A strict-correlation bound on the ground state of three electrons hopping on 10 sites of a kagome lattice

A finite lattice model has three spin-polarized electrons, at most one per site. Along two unit vectors at 60°, the sites are A (5,0), B (1,1), C (2,1), D (3,1), E (4,1), F (1,2), G (3,2), H (0,3), J (2,3), K (3,3):

         A
  B C D E
   F   G
  H   J K

The Coulomb pair energy 36/r is rounded to w = 36, 21, 18, 14, 12, 10, 10, 8 at squared distances r² = 1, 3, 4, 7, 9, 12, 13, 19. An attraction −w to each of C, G and K (−50 on the site itself) gives the rounded site energies v = A −46, B −60, C −85, D −90, E −75, F −68, G −107, H −44, J −90, K −100. With n_i counting the particles on site i, the Hamiltonian is Ĥ = T + Σ v_i n_i + W, where W is the total repulsion and T hops with amplitude −t = −10 along the bonds AE, BC, BF, CD, CF, DE, DG, EG, FH, GJ, GK, JK. E₀ is its lowest eigenvalue.

Bounds are rounded outwards (lower ones down, upper ones up). Gaps come from the printed numbers.

The pair energies are
   B  C  D  E  F  G  H  J  K
A 10 14 21 36 10 18  8 12 14
B    36 18 12 36 14 21 14 10
C       36 18 36 21 18 18 14
D          36 21 36 14 21 18
E             14 36 10 18 21
F                18 36 21 14
G                   14 36 36
H                      18 12
J                         36

Upper bounds. Without hopping, the best configuration (list of occupied sites) is CGK, with repulsion 21 + 14 + 36 = 71 and site energy −292, so E₀ ≤ −221. A trial vector from diagonalizing 120 states gives E₀ ≤ −257.51, with ⟨n⟩ = A 0.02, B 0.22, C 0.49, D 0.34, E 0.28, F 0.26, G 0.46, H 0.02, J 0.20, K 0.73 (rounding makes them total 3.02). Gaps are relative to the 36.51 that hopping gains.

Lower bounds. For any potential u, Ĥ = (T + Σ (v_i + u_i) n_i) + (W − Σ u_i n_i). The first part describes free fermions, and is at least the sum of its lowest filled levels, which are rounded down here. The second is classical, and is at least its minimum over the 120 configurations.
1. Take u = 0. The filled levels sum to −124.56 − 104.10 − 95.35 = −324.01. The classical minimum is 34, at ABK (tied with AHK). So E₀ ≥ −290.01 (gap 89%).
2. Take u = −v, which leaves bare hopping. The filled levels sum to −27.59 − 21.81 − 12.42 = −61.82. The classical minimum is 71 − 292 = −221, at CGK. So E₀ ≥ −282.82 (gap 69%).
3. Take the mean field of the trial occupations, Σ_{j≠i} w_ij ⟨n_j⟩, rounded and shifted: u = (1, 5, 10, 23, 15, 11, 25, 0, 24, 0). The filled levels sum to −109.93 − 91.75 − 84.43 = −286.11. The classical minimum is 44 − 44 = 0, at BEJ. So E₀ ≥ −286.11 (gap 78%).
4. Maximize over u, which is Kohn–Sham theory with the strictly correlated functional, and round: u = (0, 5, 16, 28, 22, 12, 42, 2, 24, 21). The filled levels sum to −93.98 − 84.96 − 74.47 = −253.41. The classical minimum is 46 − 54 = −8, at AFG (tied with BDK, BGK, CEJ, CGK, DFK, DGH and EFG). So E₀ ≥ −261.41 (gap 11%).

Before u is rounded, mixtures of the free ground states and of the classical minima share one density, A 0.03, B 0.20, C 0.53, D 0.40, E 0.26, F 0.25, G 0.40, H 0.02, J 0.22, K 0.70 (uncertified; rounding makes them total 3.01). The determinant of the filled levels is itself a trial state, with energy at most −256.6. The gap of 3.90 has two sources: the trial vector lies 0.70 above step 4's sum of levels and 3.20 above its classical minimum. Eight of the vector's likeliest configurations are
configuration | repulsion W | Σu | W − Σu above its minimum | probability
CGK | 21 + 14 + 36 = 71 | 79 | 0 | 0.163
CEK | 18 + 14 + 21 = 53 | 59 | 2 | 0.095
CDK | 36 + 14 + 18 = 68 | 65 | 11 | 0.086
FGK | 18 + 14 + 36 = 68 | 75 | 1 | 0.070
DFK | 21 + 18 + 14 = 53 | 61 | 0 | 0.069
BGK | 14 + 10 + 36 = 60 | 68 | 0 | 0.061
BDK | 18 + 10 + 18 = 46 | 54 | 0 | 0.056
EFK | 14 + 21 + 14 = 49 | 55 | 2 | 0.044

Changing the hopping, with u optimized anew and each gap relative to that hopping's gain:
t | E₀ ≥, with u = 0 | E₀ ≥, best u | E₀ ≤ | gap
1 | −263.5 | −221.762 | −221.506 | 51%
2 | −264.7 | −223.90 | −223.01 | 44%
8 | −281.4 | −250.49 | −246.81 | 14%
10 | −290.1 | −261.41 | −257.51 | 11%
20 | −344.2 | −320.02 | −315.64 | 4.6%
80 | −708.3 | −688.11 | −683.11 | 1.1%